Orientation of ²⁰⁹Bi³¹P in 150 kV/cm and 60 GW/cm²

Treat ²⁰⁹Bi³¹P as a rigid linear rotor with B = 3.487 GHz. A static field of 150 kV/cm acts on its dipole of 2.03 D, and a nonresonant laser of 60 GW/cm², polarized along that field, acts on its polarizability anisotropy of 7.7 Å³ (B3LYP/def2-TZVPPD). The coupling is 0.5034 GHz per D·kV/cm and 0.3163 GHz per Å³·GW/cm². In units of B, rounded, with constants dropped and nuclear spin ignored,

H = J² − 44 cos θ − 41.9 cos²θ,

where θ is the angle between axis and field. The angular momentum J has projection M = 3 on the field. Bound the lowest energy E in this sector, and its ⟨cos θ⟩. All claims are about this model, not about experiment.

Bounds, including derived ones and the tabulated min U and max U, are rounded outwards (lower ones down, upper ones up). Slacks come from the printed numbers.

Put c = cos θ and write the state's θ dependence as (1 − c²)^(3/2)f(c). Then H takes f to −(1 − c²)f″ + 8cf′ + (12 − 44c − 41.9c²)f. Dropping the derivatives gives E ≥ −73.90, from c = 1. The field-free state f = 1 has ⟨c⟩ = 0 and ⟨c²⟩ = 1/9, so E ≤ 7.35.

For f = exp(∫W dc) the local energy is

U = 12 − 44c − 41.9c² + 8cW − (1 − c²)(W′ + W²),

and Barta's inequalities put E between its least and greatest values on [−1, 1]. The least is concave in W, so finding a good polynomial W is a convex problem.

W = 5.5 gives U = −18.25 − 11.65c², with minima −29.90 at c = ±1.

W = 5.58 + 0.75c gives U = −19.8864 − 7.73c − 4.5761c² + 8.37c³ + 0.5625c⁴, with minima −24.540 at c = −1 and −24.552 at c = 0.73.

W = 5.824 + 0.699c − 0.324c² gives U ≈ −22.61798 − 4.90195c + 1.59533c² + 5.3549c³ − 3.39033c⁴ − 0.45295c⁵ + 0.10498c⁶, with minima −24.3080 at c = −1, −24.3104 at c = 0.67 and −24.3080 at c = 1.

In the table, Ritz's upper bound uses a polynomial f of one degree more than W. Degree 25 gives E ≤ −24.26987523, which is 31.6 below the field-free state's energy. Slack is the distance from min U up to that bound, relative to 31.6. The moments are those of the dual optimum, an uncertified distribution on the lowest points of U.

degree of W | min U | slack | max U | Ritz | ⟨c⟩ | ⟨c²⟩ | time
0 | −29.9 | 18% | −18.2 | −6 | 0.000 | 1.000 | 30 ms
1 | −24.56 | 0.92% | −18.0 | −15.8 | 0.680 | 0.556 | 40 ms
2 | −24.311 | 0.13% | −20.6 | −20.8 | 0.712 | 0.537 | 60 ms
3 | −24.2726 | 0.0086% | −22.3 | −23.1 | 0.717 | 0.534 | 90 ms
5 | −24.269919 | 0.00014% | −23.72 | −24.209 | 0.717 | 0.534 | 200 ms
7 | −24.2698764 | 3.7×10⁻⁶% | −24.03 | −24.2687 | 0.717 | 0.534 | 300 ms

The state of degree 25 has ⟨c⟩ = 0.717 and ⟨c²⟩ = 0.534. Altogether −24.2698764 ≤ E ≤ −24.26987523, or about −84.63 GHz for ²⁰⁹Bi³¹P. Barta's lower bound is closer than Ritz's upper one in every row. The constant W = 44/8 would make U flat, and the bound exact, if the cos²θ coupling were W² ≈ 30.3 in place of 41.9.

E is concave in the coupling x = 44 of cos θ, with slope −⟨cos θ⟩. Lower bounds on either side (each from its own W), with the Ritz bound at x (rounded up), therefore enclose the slope. W of degree 0 gives E ≥ −31 at x = 14 and E ≥ −47 at 74, so (−31 + 24)/30 ≤ ⟨cos θ⟩ ≤ (−24 + 47)/30, or −0.3 ≤ ⟨cos θ⟩ ≤ 0.8. W of degree 1 gives E ≥ −17.85 at x = 34 and E ≥ −31.53 at 54, so (−17.85 + 24.26)/10 ≤ ⟨cos θ⟩ ≤ (−24.26 + 31.53)/10, or 0.641 ≤ ⟨cos θ⟩ ≤ 0.727. W of degree 7 gives E ≥ −24.2483624 at x = 43.97 and E ≥ −24.2913918 at 44.03, so (−24.2483624 + 24.2698752)/0.03 ≤ ⟨cos θ⟩ ≤ (−24.2698752 + 24.2913918)/0.03, or 0.71709 ≤ ⟨cos θ⟩ ≤ 0.71722. The mean dipole of ²⁰⁹Bi³¹P along the field is between 1.45569 and 1.45596 D.

Gaps and ratios use the printed bounds unless stated. Intermediate decimals and uncertified values are each rounded from full precision. The final lower bound is the table's at degree 7.